Anisotropic Rabi model: bounds on ⟨a†a⟩

A doublet (σz = ±1, σ₊ = σ₋† = |↑⟩⟨↓|) couples to an untruncated oscillator a. In units of a's quantum,
H = a†a + 0.1σz + (aσ₊ + a†σ₋) + 0.2(a†σ₊ + aσ₋).
Enclose ⟨a†a⟩ in the lowest of the states that H connects to |0,↑⟩ (no quanta).

Bounds are rounded outwards (lower ones down, upper ones up), and pivots are rounded down. Widths come from the printed numbers.

aσ₋ annihilates |0,↑⟩, and a†σ₋ and a†σ₊ alternately generate |0,↑⟩, |1,↓⟩, |2,↑⟩, |3,↓⟩, |4,↑⟩, …. In this chain d(n) = ⟨n|H|n⟩ and β(n) = ⟨n−1|H|n⟩², counting sites from 0.
|2j,↑⟩: d(2j) = 2j + 0.1, β(2j) = 0.04(2j).
|2j+1,↓⟩: d(2j+1) = (2j+1) − 0.1 = 2j + 0.9, β(2j+1) = 2j+1.
Thus d = 0.1, 0.9, 2.1, 2.9, 4.1, 4.9, 6.1, 6.9, … and β = 0, 1, 0.08, 3, 0.16, 5, 0.24, 7, ….

The lowest state is a trial state for H + εa†a, whose lowest level therefore obeys E(ε) ≤ E(0) + ε⟨a†a⟩. So E(0) is needed from above, and E(±ε) from below. The state ψ = (100, −69, 11, −5) has Σψ² = 14907 and Σdψ² = 1000 + 4284.9 + 254.1 + 72.5 = 5611.5, and the links subtract 2(6900√1 + 759√0.08 + 55√3) ≥ 14419.8, so ⟨H⟩ ≤ (5611.5 − 14419.8)/14907 ≤ −0.5908. Its own value of a†a, (4761 + 242 + 75)/14907 ≈ 0.341, is no bound.

For ε = 0.05, d(2j) = 2.1j + 0.1 and d(2j+1) = 2.1j + 0.95. For any weight q > 0, a link can lower the energy by at most qψ(n)² + (β/q)ψ(n−1)², by a completed square. So H ≥ diag R, with R(n) = d(n) − q(n) − β(n+1)/q(n+1) and q(0) = 0. The weights q(2j) = 0.64(2j) and q(2j+1) = 0.8(2j+1) give
R(2j) = 2.1j + 0.1 − 0.64(2j) − 1.25 = 0.82j − 1.15,
R(2j+1) = 2.1j + 0.95 − 0.8(2j+1) − 0.0625 = 0.5j + 0.0875.
Beyond site 3, R(n) ≥ R(4) = 0.49 ≥ x = −0.5745, so there the pivots of H − x, eliminated inwards by p(n) = d(n) − x − β(n+1)/p(n+1), are at least q(n). From q(4) = 2.56, rounding down:
p(3): 3.6245 − 0.16/2.56 → 3.562
p(2): 2.7745 − 3/3.562 → 1.9322
p(1): 1.5245 − 0.08/1.9322 → 1.483
p(0): 0.6745 − 1/1.483 → 0.0001
All are positive, so E(0.05) ≥ −0.5745.

For ε = −0.05, d(2j) = 1.9j + 0.1 and d(2j+1) = 1.9j + 0.85. The same q gives R(2j) = 0.62j − 1.15 and R(2j+1) = 0.3j − 0.0125. Beyond site 3, R(n) ≥ R(4) = 0.09 ≥ x = −0.6087, and from q(4) = 2.56:
p(3): 3.3587 − 0.16/2.56 → 3.2962
p(2): 2.6087 − 3/3.2962 → 1.6985
p(1): 1.4587 − 0.08/1.6985 → 1.4115
p(0): 0.7087 − 1/1.4115 → 0.0002
So E(−0.05) ≥ −0.6087.

Hence ⟨a†a⟩ ≥ (−0.5745 + 0.5908)/0.05 = 0.326 and ⟨a†a⟩ ≤ (−0.5908 + 0.6087)/0.05 = 0.358. With more digits in the energies, and ⟨a†a⟩ ≈ 0.341 as the scale:
last site kept | ε | lower | upper | width/⟨a†a⟩
1 | ±0.1 | 0.11 | 0.54 | 1.3
1 | ±0.01 | −1.68 | 2.34 | 12
1 | ±0.001 | −19.8 | 20.4 | 118
3 | ±0.1 | 0.326 | 0.358 | 0.094
3 | ±0.01 | 0.328 | 0.356 | 0.082
3 | ±0.001 | 0.22 | 0.47 | 0.73
7 | ±0.1 | 0.328 | 0.357 | 0.085
7 | ±0.01 | 0.3400 | 0.3429 | 0.0085
7 | ±0.001 | 0.34130 | 0.34160 | 8.8e-4

The curvature −E″(0) ≈ 0.28 adds about 0.28|ε| to the width at small ε, while errors in the energies are divided by |ε|. From the row with last site 7 and ε = ±0.001, 0.34130 ≤ ⟨a†a⟩ ≤ 0.34160.